Sharing the kinetic energy among the terms of the potential 4r³ + r⁴ + r⁶ in four dimensions

In the continuum in four dimensions, H = −∇² + V(r) (ħ = 1, mass ½), with V(r) = 4r³ + r⁴ + r⁶. Bound the lowest level E for ℓ = 0, ℓ = 2 and ℓ = 4 by splitting H into three one-term problems. Errors, in brackets, are relative to the kinetic energy.

Bounds are rounded outwards (lower ones down, upper ones up), and the scaled levels ε are rounded down. Errors come from the printed numbers.

Give each term a share x of T = −∇². The lowest level of a sum is at least the sum of the lowest levels, which by scaling are 4^(2/5) x^(3/5) ε for 4r³, x^(2/3) ε for r⁴ and x^(3/4) ε for r⁶. Each ε is the level for coefficients of unit size. It depends on λ, where the centrifugal term is (λ² − ¼)/r². Validated node counts bound ε from below. The best shares make ⟨T⟩ equal in the pieces' own ground states. Next, λ²/r² can have its own shares y, so that a piece's kinetic part is proportional to x(−d²/dr² − 1/(4r²)) + yλ²/r², and its own λ is λ√(y/x). The best y make the pieces agree on ⟨1/r²⟩ too. Moments are uncertified, as is a piece's slack, which is its energy in the true state minus its lowest level. Errors are measured from the middle of the true level's interval.

For ℓ = 0, λ = 1, and the true level has 9.92894 < E < 9.92895, ⟨T⟩ ≈ 6.45 and ⟨1/r²⟩ ≈ 2.98. With ε = 4.78991, 5.39422 and 6.29849, equal shares give 4.314 + 2.593 + 2.763, or E ≥ 9.67 (4.0%), and ⟨T⟩ ≈ 7.77, 5.19 and 6.22. Shares 0.534, 0.175 and 0.291 give 5.7237 + 1.6877 + 2.4955, or E ≥ 9.906 (0.36%), with ⟨T⟩ ≈ 6.43, 6.43 and 6.43, and ⟨1/r²⟩ ≈ 3.07, 2.96 and 2.81. With both kinds of share:
term | x | y | own λ | ε | level | ⟨1/r²⟩ | share of slack
4r³ | 0.5 | 0.566 | 1.0640 | 4.96597 | 5.7044 | 2.98 | 42%
r⁴ | 0.18 | 0.173 | 0.98036 | 5.32923 | 1.6989 | 2.99 | 1%
r⁶ | 0.32 | 0.261 | 0.90312 | 5.90193 | 2.5111 | 2.98 | 57%
This sums to E ≥ 9.914 (0.23%), so y removes 35% of the error. The radial function exp(−½(r/b)²) has ⟨H⟩ ≈ 2/b² + 13.2934b³ + 6b⁴ + 24b⁶. At b = 0.553 that is 6.540 + 2.248 + 0.561 + 0.686, so E ≤ 10.04 (1.7%). The radial function exp(−½(r/b)^2.4) has ⟨H⟩ ≈ 2.750866/b² + 8.21732b³ + 3.07746b⁴ + 8.22607b⁶. At b = 0.653 that is 6.45124 + 2.28807 + 0.55956 + 0.63778, so E ≤ 9.9367 (0.12%).

For ℓ = 2, λ = 3, and the true level has 23.27717 < E < 23.27718, ⟨T⟩ ≈ 15.4 and ⟨1/r²⟩ ≈ 1.22. With ε = 10.6924, 12.8431 and 16.0508, equal shares give 9.630 + 6.174 + 7.041, or E ≥ 22.84 (2.8%), and ⟨T⟩ ≈ 17.3, 12.3 and 15.8. Shares 0.45, 0.173 and 0.377 give 11.5299 + 3.9875 + 7.7224, or E ≥ 23.239 (0.25%), with ⟨T⟩ ≈ 15.4, 15.4 and 15.4, and ⟨1/r²⟩ ≈ 1.25, 1.22 and 1.18. With both kinds of share:
term | x | y | own λ | ε | level | ⟨1/r²⟩
4r³ | 0.4 | 0.473 | 3.2623 | 11.5173 | 11.5721 | 1.22
r⁴ | 0.17 | 0.173 | 3.0264 | 12.9508 | 3.9743 | 1.22
r⁶ | 0.43 | 0.354 | 2.7220 | 14.5317 | 7.7165 | 1.22
This sums to E ≥ 23.262 (0.099%), so y removes 60% of the error. The radial function r² exp(−½(r/b)^2.5) has ⟨H⟩ ≈ 6.533781/b² + 16.72648b³ + 7.35896b⁴ + 25.3939b⁶. At b = 0.651 that is 15.41710 + 4.61474 + 1.32172 + 1.93293, so E ≤ 23.2865 (0.061%).

For ℓ = 4, λ = 5, and the true level has 39.00434 < E < 39.00435, ⟨T⟩ ≈ 26.1 and ⟨1/r²⟩ ≈ 0.838. With ε = 17.2122, 21.59 and 28.3157, equal shares give 15.502 + 10.379 + 12.422, or E ≥ 38.30 (2.7%), and ⟨T⟩ ≈ 27.9, 20.8 and 27.9. Shares 0.394, 0.168 and 0.438 give 17.1379 + 6.5734 + 15.2452, or E ≥ 38.956 (0.19%), with ⟨T⟩ ≈ 26.1, 26.1 and 26.1, and ⟨1/r²⟩ ≈ 0.854, 0.841 and 0.821. With both kinds of share:
term | x | y | own λ | ε | level | ⟨1/r²⟩
4r³ | 0.33 | 0.409 | 5.5664 | 19.1444 | 17.1386 | 0.838
r⁴ | 0.16 | 0.169 | 5.1387 | 22.236 | 6.5534 | 0.838
r⁶ | 0.51 | 0.422 | 4.5482 | 25.3515 | 15.2996 | 0.838
This sums to E ≥ 38.991 (0.051%), so y removes 72% of the error. The radial function r⁴ exp(−½(r/b)^2.5) has ⟨H⟩ ≈ 10.51135/b² + 26.90905b³ + 13.50127b⁴ + 58.8814b⁶. At b = 0.634 that is 26.15050 + 6.85751 + 2.18138 + 3.82396, so E ≤ 39.0134 (0.035%).